Which solvable potential comes closest to the Hellmann pseudopotential?

In the continuum in three dimensions, H = −½∇² + V(r) in atomic units, with V(r) = −1/r + 20e^(−r)/r. With n radial nodes, bound the levels (n = 0, ℓ = 0), (n = 1, ℓ = 0), (n = 0, ℓ = 2) and (n = 1, ℓ = 1) by pointwise comparison with solvable potentials. Errors, in brackets, are relative to the binding energy.

Bounds are rounded outwards (lower ones down, upper ones up). Errors and the gap come from the printed numbers.

Let U be V plus the centrifugal term. If U − W ≥ c everywhere, min–max puts each level above c plus W's level, and U − W ≤ c puts it below. Each c is proved in interval arithmetic, for rounded parameters. Only some of the forms tried are listed. On each side the last is the best, leaving aside any that barely improves on a simpler one. Errors are measured from the middle of the node count's interval.

For n = 0, ℓ = 0, U = −1/r + 20e^(−r)/r, and a validated node count gives −0.10151 < E < −0.10150.
- The Coulomb form, W = ½[s(s − 1)/r² − b/r], has the level ½[−b²/(2n + 2s)²]. With s = 1 and b = 0.395: W = −0.1975/r and U − W ≥ −0.1336, tightest at r ≈ 5.0. Adding ½[−(0.395/2)²] ≈ −0.0195 gives E ≥ −0.154 (52%).
- The Morse form, W = ½[α²b²(e^(−2α(r − s)) − 2e^(−α(r − s)))], has the level ½[−α²(b − n − ½)²] if b > n + ½, on the whole line, which only lowers it. With α = 0.44, s = 4.83 and b = 0.976: W = 0.0922093568[e^(−0.88(r − 4.83)) − 2e^(−0.44(r − 4.83))] and U − W ≥ −0.08418, tightest at r ≈ 4.0 and 8.3. Adding ½[−(0.44·0.476)²] ≈ −0.02193 gives E ≥ −0.1062 (4.6%).
- From below, the search found no gain from moving s away from 1 in the Coulomb form.
- Kratzer, with s = 5.12 and b = 7.72: W = 10.5472/r² − 3.86/r and U − W ≤ 0.196, tightest at r ≈ 7.0. Adding ½[−(7.72/10.24)²] ≈ −0.2842 gives E ≤ −0.088 (13%).
- The Eckart form, W = ½[s(s − 1)α²/sinh²(αr) − bα coth(αr)], has the level ½[−b²/(2n + 2s)² − α²(n + s)²] if b > 2α(n + s)². With α = 0.089, s = 5.36 and b = 9.73: W = 0.0925553008/sinh²(0.089r) − 0.432985 coth(0.089r) and U − W ≤ 0.43327, tightest at r ≈ 1.7, 6.5 and ∞. Adding ½[−(9.73/10.72)² − 0.47704²] ≈ −0.52570 gives E ≤ −0.0924 (9.0%).
The gap is 14%. This is how far the two best curves lie from U:
r | 3.5 | 5.1 | 7.3 | 10 | 14
probability inside r | 2% | 16% | 50% | 83% | 98%
Morse, below | 0.0049 | 0.0031 | 0.0008 | 0.0023 | 0.0160
Eckart, above | 0.0354 | 0.0065 | 0.0016 | 0.0149 | 0.0300

For n = 1, ℓ = 0, U = −1/r + 20e^(−r)/r, and a validated node count gives −0.04793 < E < −0.04792.
- Morse, with α = 0.28, s = 5.28 and b = 1.85: W = 0.134162[e^(−0.56(r − 5.28)) − 2e^(−0.28(r − 5.28))] and U − W ≥ −0.04963, tightest at r ≈ 4.1 and 15. Adding ½[−(0.28·0.35)²] ≈ −0.00480 gives E ≥ −0.0545 (14%).
- The pseudoharmonic form, W = ½[s(s − 1)/r² + b²r²], has the level ½[b(4n + 2s + 1)]. With s = 4.14 and b = 0.0069: W = 6.4998/r² + 0.000023805r² and U − W ≤ −0.06189, tightest at r ≈ 31. Adding ½[0.0069·13.28] ≈ 0.04582 gives E ≤ −0.0160 (67%).
- Kratzer, with s = 4.65 and b = 4.17: W = 8.48625/r² − 2.085/r and U − W ≤ 0.03469, tightest at r ≈ 1.2 and 16. Adding ½[−(4.17/11.3)²] ≈ −0.06809 gives E ≤ −0.0334 (30%).

For n = 0, ℓ = 2, U = −1/r + 20e^(−r)/r + 3/r², and a validated node count gives −0.05160 < E < −0.05159.
- Coulomb, with s = 3 and b = 1.96: W = 3/r² − 0.98/r and U − W ≥ −0.00196, tightest at r ≈ 9.3. Adding ½[−(1.96/6)²] ≈ −0.05336 gives E ≥ −0.0554 (7.4%).
- Morse, with α = 0.27, s = 7.24 and b = 0.971: W = 0.03436655445[e^(−0.54(r − 7.24)) − 2e^(−0.27(r − 7.24))] and U − W ≥ −0.0462, tightest at r ≈ 5.8 and 13. Adding ½[−(0.27·0.471)²] ≈ −0.00809 gives E ≥ −0.0543 (5.2%).
- The Pöschl–Teller form, W = ½[α²s(s − 1)/sinh²(αr) − α²b(b + 1) sech²(αr)], has the level ½[−α²(b − s − 2n)²] if b > s + 2n. With α = 0.13, s = 2.94 and b = 3.95: W = 0.04819542/sinh²(0.13r) − 0.165218625 sech²(0.13r) and U − W ≥ −0.04518, tightest at r ≈ 6.0 and 13. Adding ½[−(0.13·1.01)²] ≈ −0.00862 gives E ≥ −0.0538 (4.3%).
- Pöschl–Teller, with α = 0.085, s = 4.93 and b = 8.19: W = 0.06999182625/sinh²(0.085r) − 0.27189878625 sech²(0.085r) and U − W ≤ 0.00021, tightest at r ≈ 12 and ∞. Adding ½[−(0.085·3.26)²] ≈ −0.03839 gives E ≤ −0.0381 (26%).
- Kratzer, with s = 5.41 and b = 4.98: W = 11.92905/r² − 2.49/r and U − W ≤ 0.06217, tightest at r ≈ 1.2 and 12. Adding ½[−(4.98/10.82)²] ≈ −0.10592 gives E ≤ −0.0437 (15%).
- Eckart, with α = 0.041, s = 5.5 and b = 5.78: W = 0.020802375/sinh²(0.041r) − 0.11849 coth(0.041r) and U − W ≤ 0.11861, tightest at r ≈ 11 and ∞. Adding ½[−(5.78/11)² − 0.2255²] ≈ −0.16348 gives E ≤ −0.0448 (13%).

For n = 1, ℓ = 1, U = −1/r + 20e^(−r)/r + 1/r², and a validated node count gives −0.04020 < E < −0.04019.
- Coulomb, with s = 2 and b = 1.96: W = 1/r² − 0.98/r and U − W ≥ −0.00196, tightest at r ≈ 9.3. Adding ½[−(1.96/6)²] ≈ −0.05336 gives E ≥ −0.0554 (38%).
- Morse, with α = 0.24, s = 5.99 and b = 1.87: W = 0.10071072[e^(−0.48(r − 5.99)) − 2e^(−0.24(r − 5.99))] and U − W ≥ −0.04157, tightest at r ≈ 4.6 and 17. Adding ½[−(0.24·0.37)²] ≈ −0.00394 gives E ≥ −0.0456 (13%).
- Pöschl–Teller, with α = 0.11, s = 2 and b = 4.87: W = 0.0121/sinh²(0.11r) − 0.172950745 sech²(0.11r) and U − W ≥ −0.0409, tightest at r ≈ 5.4 and 17. Adding ½[−(0.11·0.87)²] ≈ −0.00458 gives E ≥ −0.0455 (13%).
- Pseudoharmonic, with s = 4.4 and b = 0.00559: W = 7.48/r² + 0.00001562405r² and U − W ≤ −0.05299, tightest at r ≈ 35. Adding ½[0.00559·13.8] ≈ 0.03857 gives E ≤ −0.0144 (64%).
- Pöschl–Teller, with α = 0.04, s = 4.41 and b = 11.3: W = 0.01203048/sinh²(0.04r) − 0.111192 sech²(0.04r) and U − W ≤ 0.00026, tightest at r ≈ 22 and ∞. Adding ½[−(0.04·4.89)²] ≈ −0.01913 gives E ≤ −0.0188 (53%).
- Kratzer, with s = 4.84 and b = 3.81: W = 9.2928/r² − 1.905/r and U − W ≤ 0.0247, tightest at r ≈ 1.1 and 18. Adding ½[−(3.81/11.68)²] ≈ −0.05320 gives E ≤ −0.0285 (29%).

By these comparisons, the step from (n = 0, ℓ = 2) up to (n = 1, ℓ = 0) is between −0.010 and 0.021, which leaves their order open.